Barta's bound for the Heisenberg model on a 16-site fragment of the square lattice

For 16 spins 1/2, H = Σ Sᵢ·Sⱼ over 21 bonds: the path 3–4–…–9, the path 10–11–…–16, 1–3, 2–9, 3–10, 4–11, 5–12, 6–13, 7–14, 8–15, 9–16. Bound the lowest energy E with total Sᶻ = 1, and the step from E to the lowest energy with Sᶻ = 2.

Bounds are rounded outwards (lower ones down, upper ones up) unless marked “about”. Errors and the step's range come from the printed bounds.

Rotating the sublattice {3,5,7,9,11,13,15} by π about z (Marshall) makes every exchange element −1/2, so E ≥ min Hψ/ψ for any ψ > 0 on the 11,440 configurations with 7 spins down. By Lieb–Mattis the ground state has spin (9 − 7)/2 = 1, so E is its energy. If a counts antiparallel bonds, ψ = 1 has Hψ/ψ = 5.25 − a. As a is at most 21 and averages 21×2×7×9/(16×15) = 441/40, −15.75 ≤ E ≤ −5.775.

Take ψ = tᵃ with t = 1.32. Exchanging an antiparallel bond's spins adds −½t^(the change in a) to the diagonal energy. The worst configuration at each a:
a | configurations | down spins of the worst | Hψ/ψ
21 | 1 | {3,5,7,9,11,13,15} | −5.25 − ½(2t⁻² + 4t⁻³ + 15t⁻⁴) ≥ −9.164
19 | 3 | {2,3,5,7,11,13,15} | −4.25 − ½(t² + t⁻¹ + 3t⁻² + 2t⁻³ + 12t⁻⁴) ≥ −8.772
18 | 28 | {3,5,7,9,10,13,15} | −3.75 − ½(t³ + 2 + 4t⁻² + 2t⁻³ + 9t⁻⁴) ≥ −8.965
17 | 63 | {3,4,7,9,11,13,15} | −3.25 − ½(t⁴ + 2 + 2t⁻¹ + 4t⁻² + 2t⁻³ + 6t⁻⁴) ≥ −9.097
16 | 150 | {3,5,7,9,10,12,15} | −2.75 − ½(t² + t + 5 + 4t⁻² + 2t⁻³ + 3t⁻⁴) ≥ −8.858
15 | 367 | {1,5,7,9,11,12,15} | −2.25 − ½(t⁴ + t² + t + 3 + 4t⁻² + 2t⁻³ + 3t⁻⁴) ≥ −8.876
14 | 798 | {3,5,6,9,10,13,15} | −1.75 − ½(t⁴ + t³ + 6 + 4t⁻² + 2t⁻³) ≥ −9.001
13 | 1281 | {3,9,11…15} | −1.25 − ½(3t⁴ + 2 + 2t⁻¹ + 4t⁻² + 2t⁻³) ≥ −9.145
12 | 1962 | {3,9,10,12,13,14,15} | −0.75 − ½(2t⁴ + 2t² + t + 3 + t⁻¹ + 2t⁻² + t⁻³) ≥ −8.859
11 | 2109 | {2,3,11…15} | −0.25 − ½(3t⁴ + 2t² + t + 1 + t⁻¹ + 2t⁻² + t⁻³) ≥ −8.877
10 | 2052 | {3,5…10} | 0.25 − ½(3t⁴ + t³ + t² + t + 4) ≥ −8.986
9 | 1283 | {3…9} | 0.75 − ½(5t⁴ + 2t + 2) ≥ −9.160
8 | 838 | {2,10…15} | 1.25 − ½(4t⁴ + t³ + 2t² + t) ≥ −8.375
7 | 285 | {10…16} | 1.75 − ½(5t⁴ + 2t³) ≥ −8.140
6 | 158 | {1,3,6,7,10,13,14} | 2.25 − ½(5t⁴ + t³) ≥ −6.490
5 | 42 | {1,5,6,7,12,13,14} | 2.75 − ½(4t⁴ + t²) ≥ −4.194
4 | 18 | {2,3,4,5,10,11,12} | 3.25 − ½(2t⁴ + 2t²) ≥ −1.529
2 | 2 | {1,3,4,5,10,11,12} | 4.25 − ½(2t⁴) ≥ 1.214
So E ≥ −9.164. Raising t worsens the row a = 9, and lowering it a = 21. Numerically, those values of a hold 0.19% and 12% of the true state's weight.

For comparison, H is the sum of the stars of 3 bonds around {3,5,7,9,11,13,15}, with the minima −(3 + 2)/4, so E ≥ −7×1.25 = −8.75.

The eigenvector certifies −8.22096 ≤ E ≤ −8.22095. Barta's and Rayleigh's bounds, each optimized, with parameters counted after symmetry and errors relative to that upper end:
  tᵃ (1 parameter): −9.163 (11%) and −7.661 (6.8%)
  a factor per bond and site (19 parameters, 0.3 s): −8.695 (5.8%) and −7.845 (4.6%)
  + pairs at distance 2 (33 parameters, 0.6 s): −8.638 (5.1%) and −8.041 (2.2%)
  + all pairs (63 parameters, 2 s): −8.487 (3.2%) and −8.198 (0.28%)
Rayleigh's best t is about 1.460, and at its unrounded value Barta's bound is about −13.1.

With 6 spins down, such functions give [−7.737, −7.383]. So by them alone the step lies between −7.737 + 8.198 = 0.461 and −7.383 + 8.487 = 1.104. That sector's eigenvector certifies [−7.40282, −7.40281], and the two eigenvectors narrow the difference to [0.81813, 0.81815].